Gap of a valence-bond solid of spins 3/2, 1 and 2

An infinite chain repeats the sites A, B, C, D, E, F, of spins 3/2, 1, 1, 1, 3/2, 2. H = Σhᵢ has P(5/2) on AB, 2P(2) on BC, 4P(2) on CD, 4P(5/2) on DE, P(5/2) + P(7/2) on EF and P(5/2) + P(7/2) on FA, where P(J) projects two neighbours on total spin J. Bound the bulk gap Δ.

All bounds are rounded outwards (lower ones down, upper ones up). The percentage width comes from the printed bounds, as does the percentage after “at least”, which is rounded down.

The ground state Ω has n = 1, 1, 1, 1, 2, 2 spin-½ singlets on AB, BC, CD, DE, EF, FA, which caps J at 3/2, 1, 1, 3/2, 3/2, 3/2, and is unique by the AKLT argument. With x = Sᵢ·Sᵢ₊₁:
AB: J = 1/2, 3/2, 5/2 has x = −5/2, −1, 3/2, so h = (2x + 5)(x + 1)/20
BC: J = 0, 1, 2 has x = −2, −1, 1, so h = (x + 2)(x + 1)/3
CD: J = 0, 1, 2 has x = −2, −1, 1, so h = 2(x + 2)(x + 1)/3
DE: J = 1/2, 3/2, 5/2 has x = −5/2, −1, 3/2, so h = (2x + 5)(x + 1)/5
EF, FA: J = 1/2, 3/2, 5/2, 7/2 has x = −9/2, −3, −1/2, 3, so h = −(2x + 9)(x + 3)(x − 4)/90

Upper bounds. The single mode ΣuᵢSᵢᶻΩ is orthogonal to Ω. Sᵢᶻ raises a bond's total spin J by at most 1, so the bond costs K|uᵢ − uᵢ₊₁|², with K the product of the top J's probability, the mean squared matrix element and the first penalty. Correlations are ⟨SᵢᶻSⱼᶻ⟩ = (Sᵢ+1)(Sⱼ+1)/3 times −n/(n+2) for each bond between.
bond | J: probability | squared element | K | −n/(n+2)
AB | 1/2: 4/9, 3/2: 5/9 | 3/2 → 5/2: 3/10 | 1/6 | −1/3
BC | 0: 1/3, 1: 2/3 | 1 → 2: 5/18 | 10/27 | −1/3
CD | 0: 1/3, 1: 2/3 | 1 → 2: 5/18 | 20/27 | −1/3
DE | 1/2: 4/9, 3/2: 5/9 | 3/2 → 5/2: 3/10 | 2/3 | −1/3
EF | 1/2: 1/2, 3/2: 1/2 | 3/2 → 5/2: 7/10 | 7/20 | −1/2
FA | 1/2: 1/2, 3/2: 1/2 | 3/2 → 5/2: 7/10 | 7/20 | −1/2
For uᵢ = (−1)ⁱ a cell has energy 476/45 and squared norm 6752/323, so Δ ≤ 0.507. Multiplying uᵢ by 2, 1, 0, 0, 1, 3 on A, B, C, D, E, F changes these to 9119/540 and 213647/3876, so Δ ≤ 0.307. Optimizing a plane wave that alters Ω's matrix-product tensors on 1, 2, 3, 4 sites (19, 63, 196, 612 parameters, 2 s) gives Δ ≤ 0.300, 0.2726, 0.2707, 0.2705 at a phase per cell of 0. On 3 sites, waves with Sᶻ = 0, 1, 2 give 0.2707, 0.2707, 0.699.

On three sites the penalized spins of the two bonds overlap by 6j symbols. The lowest sectors of h₁ + h₂ with several states in which both bonds can be penalized:
sites | total spin | bond spins | overlaps | least nonzero level
ABC | 3/2 | 5/2 × 2 | [[√5/10]] | 10E² − 30E + 19 = 0, E = (15 − √35)/10
ABC | 5/2 | 5/2 × 2 | [[√30/10]] | 5E² − 15E + 7 = 0, E = (15 − √85)/10
BCD | 1 | 2 × 2 | [[1/6]] | 9E² − 54E + 70 = 0, E = (9 − √11)/3
BCD | 2 | 2 × 2 | [[1/2]] | E² − 6E + 6 = 0, E = 3 − √3
CDE | 3/2 | 2 × 5/2 | [[√5/10]] | 5E² − 40E + 76 = 0, E = (20 − 2√5)/5
CDE | 5/2 | 2 × 5/2 | [[√30/10]] | 5E² − 40E + 56 = 0, E = (20 − 2√30)/5
DEF | 3/2 | 5/2 × 5/2 | [[3/10]] | 25E² − 125E + 91 = 0, E = (25 − 3√29)/10
DEF | 5/2 | 5/2 × 5/2,7/2 | [[6√14/35,1/√35]] | (E − 1)(25E² − 125E + 56) = 0, E = (25 − √401)/10
DEF | 7/2 | 5/2 × 5/2,7/2 | [[3√105/35,2√70/35]] | 1
EFA | 1 | 5/2 × 5/2 | [[3/10]] | 7/10
EFA | 2 | 5/2,7/2 × 5/2,7/2 | [[47/70,4√3/35], [4√3/35,1/35]] | (50E² − 65E + 14)(50E² − 135E + 84) = 0, E = (13 − √57)/20
EFA | 3 | 5/2,7/2 × 5/2,7/2 | [[23/35,6√10/35], [6√10/35,1/7]] | 4/5
FAB | 3/2 | 5/2 × 5/2 | [[3/10]] | 7/10
FAB | 5/2 | 5/2,7/2 × 5/2 | [[6√14/35], [1/√35]] | (E − 1)(25E² − 50E + 14) = 0, E = (5 − √11)/5
FAB | 7/2 | 5/2,7/2 × 5/2 | [[3√105/35], [2√70/35]] | 1
Over all sectors, listed or not, the nonzero levels are at least 0.578 on ABC; 1.2679 on BCD; 1.8091 on CDE; 0.4975 on DEF; 0.2725 on EFA; 0.3366 on FAB. As H² ≥ Σ(hᵢ + hᵢ₊₁)² − Σhᵢ², and h² is at most its largest weight times h, H² ≥ γH holds with γ, set by DE, equal to 1.8091 + 0.4975 − 4, which is not positive.

Lower bounds. Let εₘ be the least nonzero level of m consecutive terms with open ends. Terms more than 1 apart commute, so their products are ≥ 0, and ‖h‖ ≤ 4. Squaring the block and adding its translates, as Knabe did, then gives Δ ≥ (mεₘ − 4)/(m − 1), which no length below makes positive. More flexibly, a semidefinite program makes Σᵢⱼhᵢhⱼ/(m − |i − j|) − γΣhᵢ/m + Y⊗1 − 1⊗Y ≥ 0 on the block, where Y acts on the excited states of m − 1 terms, within each total spin. Over all translates Y cancels and only distant products are missing, so H² ≥ γH and Δ ≥ γ.
m | largest matrix | εₘ ≥ | its total spin and sites | unknowns in Y | γ | seconds
2 | 4 | 0.2725 | 2, EFA | 8 | fails (≈ −0.34) | 0.04
3 | 10 | 0.2653 | 2, EFAB | 74 | 0.194 | 0.2
4 | 27 | 0.2628 | 2, EFABC | 640 | 0.255 | 0.7
5 | 73 | 0.2638 | 1, EFABCD | 5657 | 0.2675 | 36
6 | 284 | 0.2638 | 5/2, EFABCDE | – | not run | 1

What mattered at m = 4. Each version of that inequality is limited by a worst block state (uncertified), whose products at distance 0, 1, … add up to about the best γ, in units of its energy. With Y = 0 it has 5, 43, 37, 15% of its energy on successive terms, whereas Y forces equal shares, on average over where the block starts.
version | % of its energy in the leading parts of h | products by distance | γ
Y = 0 | EF(5/2): 42, FA(5/2): 37, AB(5/2): 14, DE(5/2): 5, the rest: 2 | 1.1569, −1.2516, 0.1208, 0.0014 | 0.0275
no products beyond distance 1 | FA(5/2): 31, EF(5/2): 30, AB(5/2): 24, BC(2): 5, the rest: 10 | 1.3003, −1.2626 | 0.0376
full | FA(5/2): 40, EF(5/2): 35, AB(5/2): 19, DE(5/2): 3, the rest: 3 | 1.129, −0.966, 0.086, 0.006 | 0.255

So 0.2675 ≤ Δ ≤ 0.2705, a width of 1.1% of the upper bound. The bound from the best explicit u above is too high by at least 13%.